Classical spins with compass terms on the simple cubic lattice, with J₁ and K₁

The infinite simple cubic lattice consists of the integer points (x, y, z), with metric R² = x² + y² + z². Each site has a classical unit vector S in three dimensions, and each pair of class 1 has the energy J₁ S·S′ + K₁(n·S)(n·S′). For the separation (x, y, z) from S to S′, n is the shortest integer vector along it.

class | R² | example | pairs per site
1 | 1 | (0,0,0) to (1,0,0) | 3

Bound the ground-state energy per site, E₀, for (J₁, K₁) = (−1, 1), (−5, −3), (1, −2) and (−2, 3).

Lower bounds given as decimals are rounded down. Gaps come from the printed bounds.

The Luttinger–Tisza method relaxes |S| = 1 on every site to ⟨|S|²⟩ = 1 on average. The energy is then a quadratic form in Fourier modes, so E₀ ≥ min λ(k), where λ is the lowest eigenvalue of Λ = ½ Σ M e^(ik·r), summed over the separations r, with M the matrix of a bond S·MS′. Here k·r = ux + vy + wz. The nonzero upper entries are
Λ(x,x) = J₁(cos u + cos v + cos w) + K₁ cos u
Λ(y,y) = J₁(cos u + cos v + cos w) + K₁ cos v
Λ(z,z) = J₁(cos u + cos v + cos w) + K₁ cos w

Symmetric points of the zone, with some exact eigenvalues, are:
k₁ = (0°, 0°, 0°): 3J₁ + K₁ (×3)
k₂ = (180°, 0°, 0°): J₁ − K₁, J₁ + K₁ (×2)
k₃ = (180°, 180°, 0°): −J₁ − K₁ (×2), K₁ − J₁
k₄ = (180°, 180°, 180°): −3J₁ − K₁ (×3)

For (−1, 1), the largest singular value of M is 1 in class 1, so term by term E₀ ≥ −3·1 = −3.
In floating point, λ = −2, −2, 0, 2 at the symmetric points. The least found is −2, at k₁ and k₂. A grid of N steps along each reciprocal period misses at most B(2π/N)²/8, where B sums bounds on Λ's second derivatives in those phases. With B = 3, the grids N = 8, 64, 4096 (refined only where needed, in interval arithmetic) each have the least λ = −2, and so prove E₀ ≥ −2.24, −2.0037, −2.0001, in 9 s.
Parallel spins along (0,−1,0) have energies per site, coupling by coupling, of (−3, 1) and E = −2. So −2.0001 ≤ E₀ ≤ −2. Relative to the size of the upper bound, the gaps were 50% (terms) and 0.0050% (Luttinger–Tisza, all from the grid and rounding).

For (−5, −3), the largest singular value of M is 8 in class 1, so term by term E₀ ≥ −3·8 = −24.
Here λ = −18, −8, 2, 18 at the symmetric points. The least found is −18, at k₁. With B = 24, the grids N = 8, 64, 8192 each have the least λ = −18, and so prove E₀ ≥ −19.9, −18.029, −18.0001.
Parallel spins along (−1,0,0) have energies (−15, −3) and E = −18. So −18.0001 ≤ E₀ ≤ −18. The gaps were 33% (terms) and 0.00056% (Luttinger–Tisza, all from the grid and rounding).

For (1, −2), the largest singular value of M is 1 in class 1, so term by term E₀ ≥ −3·1 = −3.
Here λ = 1, −1, −3, −1 at the symmetric points. The least found is −3, at k₃.
Collinear spins with periods (1,0,0), (0,1,1), (0,1,−1), pointing along [−1,0,0] at (0,0,0); [1,0,0] at (0,1,0), have energies (−1, −2) and E = −3. So E₀ = −3.

For (−2, 3), the largest singular value of M is 2 in class 1, so term by term E₀ ≥ −3·2 = −6.
Here λ = −3, −5, −1, 3 at the symmetric points. The least found is −5, at k₂. With B = 6, the grids N = 8, 64, 8192 each have the least λ = −5, and so prove E₀ ≥ −5.47, −5.0073, −5.0001, in 0.1 s.
Collinear spins with periods (1,0,0), (0,1,0), (0,0,2), pointing along [0,0,−1] at (0,0,0); [0,0,1] at (0,0,1), have energies (−2, −3) and E = −5. So −5.0001 ≤ E₀ ≤ −5. The gaps were 20% (terms) and 0.0020% (Luttinger–Tisza, all from the grid and rounding).